The mean radius and kinetic energy of a quark pair in the Cornell potential, for l = 2

One particle moves in the 3D continuum with H = −½∇² + V, where V = −1/r + r. Its lowest state with angular momentum l = 2 is ψ, with energy E₀. Enclose the mean radius ⟨r⟩ and the kinetic energy ⟨T⟩, using trial functions that are r² exp(−κr) times a polynomial of n terms. Bounds are rounded outwards. Widths are taken from the printed bounds; other table entries, intermediate steps and diagnostics use unrounded values.

The bound τ is rounded up, except where it multiplies another number. The table's energies E and the margin after “within” are rounded up too.

As r is convex in 1/r, it lies above its tangent at r = 7/3, 14/3 − 49/(9r). So V ≥ 14/3 − 58/(9r), and the second l = 2 level is at least β = 14/3 − (58/9)²/32 = 2183/648 ≈ 3.368.

Take the radial trial function φ = (1 + 5r)g, with g = r² exp(−2r). Averages over the density g²r² are [rᵏ] = (k + 6)!/(720×4ᵏ). Hφ = hg, with h = −10/r + 33 − 9r + 5r². The squared norm is 1 + 35/2 + 175/2 = 106, while [(1 + 5r)h] = −20/3 − 17 + 273 − 140 + 1575/8 = 7349/24 ≈ 306.208 and [h²] = 160/3 − 440 + 1269 − 2429/2 + 2877/2 − 2835/4 + 7875/16 = 42709/48 ≈ 889.771. So E ≈ 2.8888, which before rounding leaves the variance σ² ≈ 0.049142. By Temple and Eckart, φ's angle to ψ has tan θ ≤ τ = σ/(β − E) = 0.22168/0.48007 ≈ 0.4618.

A small angle alone does not bound an unbounded A. But expanding ⟨ψ|A|φ⟩ about either state shows that their means differ by at most τ(Δ + Δ_ψ), where Δ and Δ_ψ are the standard deviations of A in φ and ψ. For A = r, φ has ⟨A⟩ = 1869/848 ≈ 2.204 and ⟨A²⟩ = 9191/1696, so Δ = 0.7494. The gap limits ψ's spread: Aψ's excited part has the energy ½⟨A′²⟩, so Δ_ψ² ≤ ⟨A′²⟩/(2(β − E)) ≤ 1.021². So ⟨A⟩ ≤ 2.204 + 0.4618×(0.7494 + 1.021) ≈ 3.022. From below, A ≥ 0 is enough (Weinhold): ⟨A⟩ ≥ ⟨ψ|A|φ⟩²/2.204 ≥ (2.204 − 0.4618×0.7494)²/(2.204(1 + τ²)) ≈ 1.290.

Take A = T. For l = 2, the kinetic energy T obeys T/2 − 1/r ≥ −1/9, so T ≤ 2(H + 1/9). The error δ = φ − ψ cos θ has ‖δ‖² ≤ τ²/(1 + τ²) = 0.176 and, by Temple, ⟨δ|H − E₀|δ⟩ = E − E₀ ≤ σ²/(β − E) = 0.1024. So ⟨δ|T|δ⟩ ≤ 2(0.102 + 0.176×3.000) ≈ 1.26. In φ, ⟨A⟩ = 127/106 ≈ 1.198, and since √⟨A⟩ is a norm, cos θ √⟨A⟩ in ψ is within 1.13 of 1.095. That gives [0.00, 5.97].

Each row takes the round κ with the least τ, in a range set by a numerical estimate of ⟨r⟩, with round coefficients up to n = 2 and Ritz vectors beyond, all evaluated in exact rationals. The times leave out the search:
n | κ | ms | E | σ | τ | ⟨r⟩ in φ | in ψ | ⟨T⟩ in φ | in ψ
1 | 8/5 | 0.3 | 2.93417 | 0.488 | 1.13 | 2.188 | [0.32, 4.33] | 1.280 | [0.0, 24.0]
2 | 2 | 0.6 | 2.88876 | 0.222 | 0.462 | 2.204 | [1.29, 3.03] | 1.198 | [0.00, 5.97]
3 | 5/2 | 1 | 2.86743 | 0.107 | 0.213 | 2.110 | [1.75, 2.47] | 1.285 | [0.34, 2.97]
4 | 3 | 2 | 2.86354 | 0.0709 | 0.141 | 2.087 | [1.87, 2.32] | 1.307 | [0.60, 2.33]
6 | 9/4 | 2 | 2.86311 | 0.0113 | 0.0224 | 2.086 | [2.056, 2.122] | 1.308 | [1.17, 1.45]
8 | 7/3 | 4 | 2.86309 | 0.00252 | 0.00500 | 2.085 | [2.079, 2.094] | 1.308 | [1.277, 1.339]
12 | 3 | 6 | 2.86308 | 3.83×10⁻⁵ | 7.57×10⁻⁵ | 2.08540 | [2.08531, 2.08553] | 1.30773 | [1.30727, 1.30819]

The last intervals are 0.011% and 0.070% of their middles wide. Finite differences (uncertified) give ⟨r⟩ = 2.085 and ⟨T⟩ = 1.308, and the rest of the spectrum from 4.04, so β keeps 43% of the gap. The worked φ's true tan θ is 0.13, against 0.47. For ⟨r⟩, the true Δ_ψ is 0.626, against the last row's bound of 0.995.